The hyperfine ground state of a metal ion with 15 nuclei

A spin 1, S₁, has H = Σ A S₁·I (model values, MHz) with 1 × ⁵¹V (I = 7/2, A = 24), 4 × ³¹P (I = 1/2, A = 6), 4 × ¹H (I = 1/2, A = 5) and 6 × ¹H (I = 1/2, A = 2). Bound the lowest energy E₀.

Bounds are rounded outwards (lower ones down, upper ones up), term by term in the sums for δ. Errors come from the printed bounds.

E₀ is at least the sum of the minima of H's parts, and for spins a ≤ b a dot product lies between −a(b+1) and ab. Nucleus by nucleus, E₀ ≥ −24×1×(7/2 + 1) − 4×6×(1/2)×(1 + 1) − 4×5×(1/2)×(1 + 1) − 6×2×(1/2)×(1 + 1) = −164.

Call the groups' total spins S₂ to S₅. A star of bonds has no sign problem, so by Perron–Frobenius the ground state has each at its largest size, K = 7/2 for S₂, 4×1/2 = 2 for S₃, 4×1/2 = 2 for S₄ and 6×1/2 = 3 for S₅. Lieb–Mattis gives its total spin, S = |7/2 + 2 + 2 + 3 − 1| = 19/2. The collinear state gives E₀ ≤ −1×(24×7/2 + 6×2 + 5×2 + 2×3) = −112, and group by group E₀ ≥ −24×1×(7/2 + 1) − 6×1×(2 + 1) − 5×1×(2 + 1) − 2×1×(3 + 1) = −149.

Slice the couplings into nested layers, each with one coupling to a sum of spins S(…):
  18 S₁·S₂ ≥ −18×1×(7/2 + 1) = −81
  S₁·S(2,3) ≥ −1×1×(11/2 + 1) = −6.5
  3 S₁·S(2,3,4) ≥ −3×1×(15/2 + 1) = −25.5
  2 S₁·S(2,3,4,5) ≥ −2×1×(21/2 + 1) = −23
So E₀ ≥ −136.

Split S₁ into 2 spins 1/2, and minimize each alone. For spin 1/2 and A > 0 the ground state has every group up and the central spin down, mixed with single flip-flops. Its energy is −ΣAK/2 − δ, where the secular equation reads δ = Σ A²K/(2ΣAK + 2δ − A). Here 2ΣAK = 224 and A²K = 24²×7/2 = 2016, 6²×2 = 72, 5²×2 = 50, 2²×3 = 12. The right side falls with δ, so upper and lower bounds alternate, starting from half the largest A:
  δ ≤ 12 gives δ ≥ 2016/224 + 72/242 + 50/243 + 12/246 ≥ 9 + 0.297 + 0.205 + 0.048 = 9.55
  δ ≥ 9.55 gives δ ≤ 2016/219.1 + 72/237.1 + 50/238.1 + 12/241.1 ≤ 9.202 + 0.304 + 0.21 + 0.05 = 9.766
  δ ≤ 9.766 gives δ ≥ 2016/219.532 + 72/237.532 + 50/238.532 + 12/241.532 ≥ 9.1831 + 0.3031 + 0.2096 + 0.0496 = 9.7454
  δ ≥ 9.7454 gives δ ≤ 2016/219.4908 + 72/237.4908 + 50/238.4908 + 12/241.4908 ≤ 9.1849 + 0.3032 + 0.2097 + 0.0497 = 9.7475
So E₀ ≥ −2×(224/4 + 9.7475) = −131.495.

From above, couple spins of sizes a and b to c (a ⊗ b → c), step by step. In a coupled state Sᵢ acts as gᵢS(X) (projection theorem), with g = 1 at first. Joining X to Y adds the energy G times the product S(X)·S(Y), where G = Σ A gᵢgⱼ over the bonds between them:
  Align S(3,4,5) to 7: g = 2/7 for spin 2 and 3/7 for spin 3.
  S₁ with S₂, 1 ⊗ 7/2 → 5/2: product (8.75 − 2 − 15.75)/2 = −4.5, G = 24, energy −108; g scales by (2 − 4.5)/8.75 = −2/7 and 9/7.
  S(1,2) with S(3,4,5), 5/2 ⊗ 7 → 19/2: product (99.75 − 8.75 − 56)/2 = 17.5, G = 6×(−2/7)×(2/7) + 5×(−2/7)×(2/7) + 2×(−2/7)×(3/7) = −8/7, energy −20.
So E₀ ≤ −108 − 20 = −128, with S = 19/2.

Diagonalizing 15 states certifies −131.18 ≤ E₀ ≤ −131.17 MHz. Measured from the upper end, and relative to the 19.17 that it gains below the collinear state, the errors are 171% for nuclei, 93% for groups, 25% for layers, 1.7% for δ and 17% for the coupled state. At total Sᶻ = 19/2, ⟨Sᶻ⟩ ≈ −0.828 for S₁, 3.339 for S₂, 1.994 for S₃, 1.996 for S₄ and 2.999 for S₅.